24 electrons with spin and two valleys in a two-dimensional parabolic dot

N = 24 electrons with spin and two valleys have H = Σ½(pᵢ² + rᵢ²) + ΣV(rᵢⱼ) on ℝ², in oscillator units, with V = 0.25/r for each of 276 pair distances r. E is the ground-state energy.

Bounds are rounded outwards (lower ones down, upper ones up). Gaps come from the printed numbers.

Filling shells gives 4 × 1 + 8 × 2 + 12 × 3 = 56 for V = 0, of which 55 is internal. Keeping fractions x of the internal kinetic energy and y of the trap leaves 55√(xy).

Tangent: convexity in r² gives 1/r ≥ 3/(2 × 2.5) − r²/(2 × 2.5³). Over 276 pairs that uses 24 × 0.25/2.5³ = 0.38400 of the trap, so E ≥ 1 + 55√0.61600 + 103.5/2.5, at least 85.56.

Pairs: give them 0.1 of the kinetic energy and 0.47 of the trap, as 0.2p²/24 + 0.47r²/48 + 0.25/r each. Its levels are certified to be at least 0.1760 if even and 0.1776 if odd, and the Young diagram [4⁶] allows the most even pairs, (276 − 24)/2 = 126. So E ≥ 1 + 55√(0.9 × 0.53) + 126 × 0.1760 + 150 × 0.1776 ≥ 87.80. Giving them everything, as Hall and Post do, yields 81.39.

Onsager: centre a countercharge 24 on the centre of mass, ρ = 0, with surface density ∝ √(3.2² − ρ²). In the plane its potential is at least 18π(1 − ρ²/20.48)/3.2, and its self-energy is 172.8π/3.2. Spreading each electron on a sphere of radius 3.2/√72 costs at most √72/3.2. As field energy is positive, ΣV + 0.43143 × ½Σρᵢ² ≥ 0.25 × (254.469 − 63.640) up to rounding, so E ≥ 1 + 55√0.56857 + 47.707, at least 90.17.

From above, take the closed-shell determinant at internal frequency Ω. By relative quanta q, with 1/r in units of √(πΩ/2):
q | pairs | ⟨1/r⟩ | product
0 | 261/4 | 1 | 65.250
1 | 105 | 1/2 | 52.500
2 | 99/2 | 1/2 | 24.750
3 | 45 | 3/8 | 16.875
4 | 45/4 | 3/8 | 4.219
The sum is 163.594, so the energy is 1 + 27.5(Ω + 1/Ω) + 51.259√Ω, and Ω = 0.69 gives E ≤ 102.41.

Relative to the shift 102.41 − 56, the gaps are 36% for the tangent, 31% for pairs and 26% for Onsager, so 90.17 ≤ E ≤ 102.41.

For other N:
N | free | tangent point | tangent bound | radius | Onsager | Ω | upper
12 | 20 | 2.05 | 28.41 | 2.75 | 28.39 | 0.73 | 33.40
23 | 53 | 2.45 | 80.30 | 3.15 | 84.33 | 0.69 | 95.90
25 | 60 | 2.5 | 91.70 | 3.25 | 96.89 | 0.69 | 109.79
48 | 160 | 3 | 260.51 | 3.8 | 288.09 | 0.65 | 317.33